Pairing of 16 active nucleons in orbits of a spherical Nilsson potential: quasi-spin bounds

Above a frozen core, the model keeps five levels (1f7/2, 1f5/2, 2p3/2, 2p1/2, 0j15/2) at ε = 0, 3.3, 3.8, 5.2, 5.7 MeV, with room for Ω = 4, 3, 2, 1, 8 time-reversed pairs. All 16 nucleons are paired (seniority 0). With p_j pairs in level j, and S₊ = Σ S_j₊ creating a pair in any state,
H = 6.6 p₂ + 7.6 p₃ + 10.4 p₄ + 11.4 p₅ − G S₊S₋, G = 1.5 MeV.
Bound the lowest energy E in this sector.

Bounds are rounded outwards (lower ones down, upper ones up), and the terms that go into them to the safe side. Gaps come from the printed numbers, unless stated otherwise.

The levels are quasi-spins 2, 3/2, 1, 1/2, 4, with S_j₊S_j₋ = p_j(Ω_j − p_j + 1). The Fermi sea p = (4, 3, 1, 0, 0) gives E ≤ 27.4 − 1.5·(4·1 + 3·1 + 1·2) = 13.9. The total quasi-spin is ≤ 9, so its Casimir gives S₊S₋ ≤ 8·11 = 88 and E ≥ 27.4 − 1.5·88 = −104.6. The state φ that attains 88 fills each level to 4/9, and has energy (4/9)·136.6 − 132 ≤ −71.2.

Pair vibrations (RPA). Close the lowest level, with four pairs and energy 0. Let b = S_j₋/√Ω_j above and S_j₊/√Ω_j below. Then b†b is at most the number of excitations and [b, b†] ≤ 1, so Bogoliubov's sum of squares for true bosons, if stable, still bounds H from below. Give the bosons the coupling 0.23, and bound the other 1.27 of G by the Casimir. The modes solve
4/z + 3/(6.6 − z) + 2/(7.6 − z) + 1/(10.4 − z) + 8/(11.4 − z) = 1/0.23.
At z = 4.56 the left side is at most 0.8772 + 1.4706 + 0.6579 + 0.1713 + 1.1696 < 1/0.23, so this chemical potential is stable, and the root below that is ≤ 1.62. Its shift from the closed level gives the zero-point energy, and the four extra pairs count at the chemical potential, so E ≥ 0 + 4·4.56 − (1.62 − 0) − 1.27·88 ≥ −95.2.

Schur complement. The state φ draws 8 of 18 places without replacement, so its energy variance is (8·10/17)·[1394.04/18 − (136.6/18)²] ≤ 93.44. Orthogonal to φ the quasi-spin is ≤ 8, so S₊S₋ ≤ 7·10 and H ≥ 27.4 − 1.5·70 = −77.6. With φ's energy rounded down, the lower root of (−71.29 − E)(−77.6 − E) = 93.44 gives E ≥ −84.7.

Barta. No off-diagonal element of H is positive, so E is at least the least local energy Hψ/ψ of any ψ > 0. With the amplitude Π x_j^p_j on each placement of the 8 pairs, Hψ/ψ = Σ 2ε_j p_j − G[8 + (Σ p_j/x_j)(Σ (Ω_j − p_j) x_j)]. For x = 1, 0.806, 0.772, 0.688, 0.667, the five lowest of the 115 fillings p and the highest are
(4, 1, 2, 1, 0): 32.2 − 1.5·(8 + 9.2849·6.948) ≥ −76.57
(4, 2, 2, 0, 0): 28.4 − 1.5·(8 + 9.0721·6.83) ≥ −76.55
(4, 2, 1, 1, 0): 31.2 − 1.5·(8 + 9.2303·6.914) ≥ −76.53
(4, 3, 1, 0, 0): 27.4 − 1.5·(8 + 9.0175·6.796) ≥ −76.53
(4, 3, 0, 1, 0): 30.2 − 1.5·(8 + 9.1756·6.88) ≥ −76.50
(0, 3, 2, 0, 3): 69.2 − 1.5·(8 + 10.81051·8.023) ≥ −72.90
So E ≥ −76.57.

Two-level pieces. Write H as a sum of four pieces, each with one step of the spectrum and a share of G, so that E is at least the sum of their minima. With q pairs above level k, a piece is tridiagonal in q, for two quasi-spins that Perron–Frobenius makes maximal.
k | piece | quasi-spins | q | lowest ≥
1 | 6.6 q − 0.795 S₊S₋ | 2, 7 | 4 to 8 | −31.40
2 | 1 q − 0.15 S₊S₋ | 7/2, 11/2 | 1 to 8 | −8.73
3 | 2.8 q − 0.405 S₊S₋ | 9/2, 9/2 | 0 to 8 | −25.71
4 | 1 q − 0.15 S₊S₋ | 5, 4 | 0 to 8 | −10.08
Piece 1 has diagonal (−11.76, −11.52, −8.1, −1.5, 8.28) and off-diagonal −0.795·(√200, 18, √336, √224). Shifted by 31.40, its pivots are 19.6, 13.4, 8.07, 3.58, 0.12 > 0.
Piece 2 has diagonal (−1.7, −2.8, −3.3, −3.2, −2.5, −1.2, 0.7, 3.2) and off-diagonal −0.15·(√140, 18, √480, √560, √540, √420, √224). Shifted by 8.73, its pivots are 7.03, 5.48, 4.10, 2.90, 1.88, 1.06, 0.550, 2.8 > 0.
Summing all four, E ≥ −75.92.

The projected BCS state (S₁₊ + 0.78 S₂₊ + 0.75 S₃₊ + 0.68 S₄₊ + 0.65 S₅₊)⁸|0⟩/8! has a squared norm of about 586, the t⁸ coefficient of (1 + t)⁴ (1 + 0.6084 t)³ (1 + 0.5625 t)² (1 + 0.4624 t) (1 + 0.4225 t)⁸. It has ⟨p⟩ ≈ 2.38, 1.39, 0.885, 0.392, 2.96 and, from unrounded values, Σ 2ε_j⟨p_j⟩ ≤ 53.6932 and ⟨S₊S₋⟩ ≥ 85.64447, so E ≤ 53.6932 − 1.5·85.64447 ≤ −74.773. Barta's least and greatest local energies Hψ/ψ for a converged ψ > 0 (115 components, 30 ms) give −74.776 ≤ E ≤ −74.775, with ⟨p⟩ ≈ 2.37, 1.39, 0.885, 0.389, 2.97. That upper bound is a gain of 88.675 MeV on the sea, of which this projected state misses 0.0023%.

The column G = 1.5 gives the gap from each lower bound above to −74.775, as a share of that gain. The other two use their own gains, and retuned, unrounded bounds.
method | G = 0.375 | G = 1.5 | G = 6 | time
Casimir | 227% | 34% | 7.3% | <1 ms
bosons | 123% | 23% | 5.2% | 0.1 s
Schur | 187% | 11% | 0.082% | <1 ms
Barta | 32% | 2.0% | 0.097% | 30 ms
two-level pieces | 36% | 1.3% | 0.064% | 60 ms